Saturation field of competing exchange on a partly bond-decorated maple-leaf lattice, J = (−1, 1, 1)

Spins 1/2 sit on the infinite maple-leaf lattice with an extra site on each bond of one kind. Its 2D cell has nine sites (A1 to A6, B1 to B3), and B2(−1,0) is B2 shifted by (−1,0) cells. Each cell's 18 bonds form three symmetry classes:
class 1, J₁ = −1: A1–A2, A1–A5, A2–A5, A3–A4, A3–A6, A4–A6 (original bonds, making triangles)
class 2, J₂ = 1: A1–B3, A2–B2, A3–B1, A4–B2(−1,0), A5–B1, A6–B3(0,1) (making three-site paths)
class 3, J₃ = 1: A1–A3(0,−1), A1–A4(1,0), A2–A3, A2–A6(1,0), A4–A5, A5–A6(0,−1) (original bonds, making hexagons)
H = Σ J Sᵢ·Sⱼ − h Σ Sᶻᵢ counts each bond once, with ħ = 1. Bound h*, the least h at which the fully polarized state is a ground state.

Bounds are rounded outwards (lower ones down, upper ones up), and a tiny safety margin can shift even round values. Gaps come from the printed bounds.

Let p₁, p₂, p₃ average the singlet projector Π = 1/4 − S·S by class, and n average ν = 1/2 − Sᶻ. A cell's energy exceeds the polarized state's by 6p₁ − 6p₂ − 6p₃ + 9hn. Since 0 ≤ Πᵢⱼ ≤ νᵢ + νⱼ, and the antiferromagnetic couplings sum to 3 at A1 and 2 at B1, h* ≤ 3.

Give a magnon, or one flipped spin, the amplitudes u = 1, 1, −1, −1, 1, −1, 0, 0, 0 on A1, A2, A3, A4, A5, A6, B1, B2, B3 in every cell. A bond's Π is then (Δu)²/2, and by class Σ(Δu)² is 0, 6 × 1² = 6 and 6 × 2² = 24. So h* ≥ (6 + 24)/(2 × 6) = 5/2 = 2.5.

A search for compact bound states of two, three or four magnons found none that beats one magnon.

Spread the coefficients of 6p₁ − 6p₂ − 6p₃ + 9hn over a cluster to make an operator W, perhaps with added terms whose weights cancel over equivalent places. If W ≥ 0, then summing its symmetry copies shows that no state lies below the polarized one, so h* ≤ h. Here is one of 12 clusters tried with tuned weights, the best trade-off of bound and simplicity in its size range:
I, B1 with its two neighbours and two further sites: B1, A3, A5, A2, A4
The table has the best h at which a search by Newton's method certified each, to 0.001, with the number of free weights in brackets.
cluster | sites | equal weights | tuned weights | added pair terms | added three-site terms | gap relative to 2.500 | seconds
I | 5 | 2.562 | 2.501 (1) | none free | none free | 0.040% | 0.3

At h = 2.51, number the sites of I from 1 to 5 and share out these weights evenly:
Π, class 1, total 6: 6 over 2–5, 3–4
Π, class 2, total −6: −6 over 1–2, 1–3
Π, class 3, total −6: −6 over 2–4, 3–5
ν, A sites, total 15.06: 9 over 2, 3; 6.06 over 4, 5
ν, B sites, total 7.53: 7.53 over 1
With 1 to 5 flipped spins, W's lowest levels are 0.015, 0.64, 5.7, 11, 23. Interval Cholesky factorization proves W ≥ 0.014 outside the polarized state, where it vanishes, so h* ≤ 2.51. The table's 2.501 comes from a separate certificate at that h, with the weights tuned to seven decimals.

The best upper bound is the table's entry for I with tuned weights, whose certificate isn't printed. So 2.500 ≤ h* ≤ 2.501. The two sides are only 0.001 apart.